Contact forces on a line: energy bounds for AAB, AAC and AABC with masses 2 : 2 : 1

Particles on a continuous line, at zero total momentum, have H = Σpᵢ²/2mᵢ − Σgᵢⱼ δ(xᵢ − xⱼ), with ħ = 1, masses m_A = 2, m_B = 2 and m_C = 1, and couplings g_AA = 1, g_AB = 3, g_AC = 3 and g_BC = 4. Like particles are bosons. Bound the bottom E of the spectrum of AAB, AAC and AABC, and test its stability.

Bounds given as decimals are rounded outwards (lower ones down, upper ones up), and decimal values of ε down. Percentages come from the printed numbers.

Pairs. If the kinetic energy is shared out as Σaᵢⱼpᵢⱼ², with pᵢⱼ conjugate to xᵢ − xⱼ, each attractive pair contributes at least −g²/4a. With μ the reduced mass, the naive a = 1/[2μ(N − 1)], for N particles, drops the pairs' overall motion, and Hall and Post's a = (mᵢ + mⱼ)/(2μΣm) does not. Their optimized version also mixes spectators' momenta into each pᵢⱼ (particles are numbered alphabetically). Percentages are gaps to the best upper bound, relative to its size.
For AAB, the attractive pairs AA and AB get a = (1/4, 1/4) and E ≥ −1 + 2 × (−9) = −19 (65%), or a = (1/3, 1/3) and E ≥ −3/4 + 2 × (−27/4) = −57/4 (24%). With p₁₂ = (p₁ − p₂)/2 and p₁₃ = (p₁ − p₃)/2 − (3/20)p₂, the shares can be a = (0.1522, 0.4115), rounded down, and E ≥ −12.58 (9.1%).
For AAC, the attractive pairs AA and AC get a = (1/4, 3/8) and E ≥ −1 + 2 × (−6) = −13 (57%), or a = (2/5, 9/20) and E ≥ −5/8 + 2 × (−5) = −85/8 (29%). With p₁₂ = (p₁ − p₂)/2 and p₁₃ = (p₁ − p₃)/2, the shares can be a = (0.2222, 0.5555), rounded down, and E ≥ −9.226 (12%).
For AABC, the attractive pairs AA, AB, AC and BC get a = (1/6, 1/6, 1/4, 1/4) and E ≥ −3/2 + 2 × (−27/2) + 2 × (−9) − 16 = −125/2 (88%), or a = (2/7, 2/7, 9/28, 9/28) and E ≥ −7/8 + 2 × (−63/8) + 2 × (−7) − 112/9 = −3101/72 (30%). With p₁₂ = (p₁ − p₂)/2, p₁₃ = (p₁ − p₃)/2 − (3/26)p₂ − (1/13)p₄, p₁₄ = (p₁ − p₄)/2 + (1/34)p₂ + (1/17)p₃ and p₃₄ = (p₃ − p₄)/2 + (2/15)(p₁ + p₂), the shares can be a = (0.11613, 0.30082, 0.35227, 0.42228), rounded down, and E ≥ −39.36 (19%).

Orderings. Cut space into the orderings of the particles, and split each contact's g into shares y and y′ for the two orderings that meet there. In one ordering, give the particles numbers u that step up by y from left to right. Completing the squares |∂ᵢΨ + 2mᵢuᵢΨ|², with Σmu shifted to 0, absorbs those shares and leaves the energy ε = −2[Σmu² − (Σmu)²/Σm], so E ≥ min ε. One choice is y = g/2. Another is Barta's, 2mᵢuᵢ = −∂ᵢ ln ψ for ψ = exp(−Σκᵢⱼ|xᵢ − xⱼ|) with κ = μg, and then ε is ψ's local energy. Mirror images are counted together.
For AAB, κ = 1 (AA) and 3 (AB).
ordering | ε for y = g/2 | 2mu from ψ | its ε
AAB | −26/3 | −4, −2, 6 | −14
ABA | −18 | −4, 0, 4 | −8
Halving is limited by ABA, where u = (0, 3/2, 3) and E ≥ −2[45/2 − 9²/6] = −18 (56%). Barta's choice is limited by AAB, and gives E ≥ −14 (21%).
For AAC, κ = 1 (AA) and 2 (AC).
ordering | ε for y = g/2 | 2mu from ψ | its ε
AAC | −27/5 | −3, −1, 4 | −21/2
ACA | −18 | −3, 0, 3 | −9/2
Halving is limited by ACA, where u = (0, 3/2, 3) and E ≥ −2[81/4 − (15/2)²/5] = −18 (118%). Barta's choice is limited by AAC, and gives E ≥ −21/2 (27%).
For AABC, κ = 1 (AA), 3 (AB), 2 (AC) and 8/3 (BC).
ordering | ε for y = g/2 | 2mu from ψ | its ε
AABC | −181/7 | −6, −4, 10/3, 20/3 | −38
AACB | −269/7 | −6, −4, 4/3, 26/3 | −98/3
ABAC | −234/7 | −6, −8/3, 2, 20/3 | −34
ABCA | −390/7 | −6, −8/3, 8/3, 6 | −70/3
ACAB | −306/7 | −6, −8/3, 0, 26/3 | −94/3
BAAC | −18 | −26/3, 0, 2, 20/3 | −42
Halving is limited by ABCA, where u = (0, 3/2, 7/2, 5) and E ≥ −2[267/4 − (33/2)²/7] = −390/7 (68%). Barta's choice is limited by BAAC, and gives E ≥ −42 (27%).

Best shares. Maximizing min ε, with y + y′ ≥ g at each contact, is a convex problem, whose solution is rounded here. The last column compares its multipliers with the orderings' probabilities in the best one-term trial state, each rounded so that they add up to 1. For AAB:
ordering | y | ε | probability
AAB | 0.5, 1.794 | −11.65 | 0.639 / 0.596
ABA | 1.206, 1.206 | −11.64 | 0.361 / 0.404
So E ≥ −11.65, and with six decimals in y, E ≥ −11.64 (0.95%, 0.05 s).
For AAC:
ordering | y | ε | probability
AAC | 0.5, 1.97 | −8.386 | 0.697 / 0.641
ACA | 1.03, 1.03 | −8.488 | 0.303 / 0.359
So E ≥ −8.488, and with six decimals in y, E ≥ −8.417 (1.8%, 0.01 s).
For AABC:
ordering | y | ε | probability
AABC | 0.5, 1.711, 2.324 | −33.37 | 0.191 / 0.180
AACB | 0.5, 1.548, 1.676 | −33.39 | 0.134 / 0.133
ABAC | 1.062, 1.289, 2.392 | −33.38 | 0.200 / 0.198
ABCA | 1.135, 2, 0.608 | −33.38 | 0.163 / 0.192
ACAB | 0.554, 1.452, 1.865 | −33.37 | 0.142 / 0.146
BAAC | 1.938, 0.5, 2.446 | −33.38 | 0.170 / 0.151
So E ≥ −33.39, and with six decimals in y, E ≥ −33.38 (0.57%, 0.03 s).

Upper bounds. The state exp(−Σ c × gap between neighbours) is continuous if each rate c depends only on the two groups that the gap separates, and an ordering then has weight Π1/c, as does its mirror image.
For AAB, ψ has c = 4 (A|AB) and 6 (B|AA), and the weighted mean of its ε gives E ≤ −80/7. Rates (4.2, 5.7) give −11.50, and a sum of six such terms gives −11.53 (0.2 s).
For AAC, ψ has c = 3 (A|AC) and 4 (C|AA), and the weighted mean of its ε gives E ≤ −81/10. Rates (3.3, 3.7) give −8.227, and a sum of six such terms gives −8.267 (0.3 s).
For AABC, ψ has c = 6 (A|ABC), 26/3 (B|AAC), 20/3 (C|AAB), 10 (AA|BC) and 26/3 (AB|AC), and the weighted mean of its ε gives E ≤ −32.86. Rates (6.5, 8.5, 6.3, 9.9, 9) give −33.11, and a sum of six such terms gives −33.19 (1.7 s).

Result. The same method bounds the fragments, whose energies are the break-up thresholds. For AAB, −11.64 ≤ E ≤ −11.53. The thresholds obey E(AB) ≥ −9/2 and E(AA) ≥ −1/2, so AAB is stable by at least 7.0. For AAC, −8.417 ≤ E ≤ −8.267. The thresholds obey E(AC) ≥ −3 and E(AA) ≥ −1/2, so AAC is stable by at least 5.2. For AABC, −33.38 ≤ E ≤ −33.19. The thresholds obey E(ABC) ≥ −17.07, E(AAB) ≥ −11.64, E(AAC) ≥ −8.42 and E(AC) + E(AB) ≥ −7.50, and the rest are no lower than the last, so AABC is stable by at least 16.